Young-diagram inequalities for an SU(4) strip with three sites and three squares per cell

For each n ∈ ℤ, the sites aₙ, bₙ and cₙ have four states (colours), P swaps two sites, and

H = Σₙ [P(aₙ, bₙ) + P(aₙ, cₙ) + P(cₙ, aₙ₊₁) + P(aₙ, bₙ₊₁) + P(bₙ, aₙ₊₁)].

Bound the ground-state energy per cell, e, in exact rationals.

Bounds are rounded outwards (lower ones down, upper ones up). The gap and percentages come from the printed bounds.

Averaged over n, let x = ⟨P(aₙ, bₙ)⟩, y = ⟨P(aₙ, cₙ) + P(cₙ, aₙ₊₁)⟩/2 and z = ⟨P(aₙ, bₙ₊₁) + P(bₙ, aₙ₊₁)⟩/2, so that e = x + 2y + 2z. A block here is two groups of sites, with one coupling inside each and one between them. The sum P(A) of all swaps in a group equals Σ(column − row) over the boxes of its Young diagram, which has at most four rows and is written by row lengths. The swaps across are P(A; B) = P(A ∪ B) − P(A) − P(B), and α⊗β → γ gives the diagrams of A, B and A ∪ B. A block's lowest level, averaged over its images under the lattice's symmetries, is a linear inequality on the means, and a linear program combines these.

Single bonds give x ≥ −1, y ≥ −1 and z ≥ −1, so e ≥ −1 − 2 − 2 = −5. Such blocks of three or four gain nothing in x, y and z alone.

Blocks of five sites:
- P(b₁, c₁, b₂; a₁, a₂) is least for [21]⊗[11] → [2111], at −5 − 0 + 1 = −4, so x + y + z ≥ −2 (the last optimum had −3).
- P(b₁, c₁, c₂, b₃; a₂) is least for [211]⊗[1] → [2111], at −5 + 2 = −3, so y + z ≥ −3/2 (was −2).
Then e = (x + y + z) + (y + z) ≥ −2 − 3/2 = −7/2 = −3.5. An optimal point is x = −1/2, y = −1, z = −1/2.

Blocks of six sites:
- P(b₁, c₁, b₂, c₂, b₃; a₂) is least for [221]⊗[1] → [2211], at −5 + 2 = −3, tied with [311]⊗[1] → [3111], so x + 2y + 2z ≥ −3 (was −7/2).
Then e = (x + 2y + 2z) ≥ −3. An optimal point is x = −1, y = −1, z = 0.

All two-group blocks of up to six among nine consecutive sites (ordered a₁, b₁, c₁, a₂, …), with 16 unknowns, stay at −3.

From above, take products of antisymmetrized blocks. A swap is −1 inside one, and between blocks its mean is the chance of equal colours. Periods of 1, 2, 3 and 4 cells were searched.
- Single sites, repeated every cell: give colour 1 to a₁ and colour 2 to b₁, c₁. Then x = 0, y = 0 and z = 0, so e ≤ 0.
- Pairs, repeated every four cells: antisymmetrize a₂b₃ in colours {1, 2}, a₃b₄ in colours {1, 3}, a₄b₅ in colours {3, 4} and c₄a₅ in colours {1, 2}; give colour 2 to c₃ and colour 4 to c₁, b₂, c₂. Then x = (2×0 + 2×1/4)/4 = 1/8, y = (7×0 − 1)/8 = −1/8 and z = (4×0 + 1/4 − 3×1)/8 = −11/32, so e ≤ −13/16 = −0.8125.
- Up to four sites, repeated every four cells: antisymmetrize a₁b₁c₁a₂ in a singlet, b₂c₂a₃b₃ in a singlet and c₃a₄b₄c₄ in a singlet. Then x = (−3×1 + 1/4)/4 = −11/16, y = (−5×1 + 3×1/4)/8 = −17/32 and z = (−2×1 + 6×1/4)/8 = −1/16, so e ≤ −15/8 = −1.875.

Numerically, weighted clusters of 8 sites certify e ≥ −2.900 (0.8 s for the best cluster tried), and a matrix-product state of bond dimension 32 certifies e ≤ −2.383 (13 s). The gap between the rational bounds −3 and −15/8 is 1.13, about 31% of the best upper bound's depth below the infinite-temperature energy of 1.25.

The matrix-product state has x = −0.348, y = −0.606 and z = −0.411 (uncertified).

With coupling J on the z bonds, e = x + 2y + 2Jz. The inequalities above give:

J | optimal x, y, z | e ≥
0 to 1 | −1, −1, 0 | −3
1 to 4 | −1, 0, −1 | −1 − 2J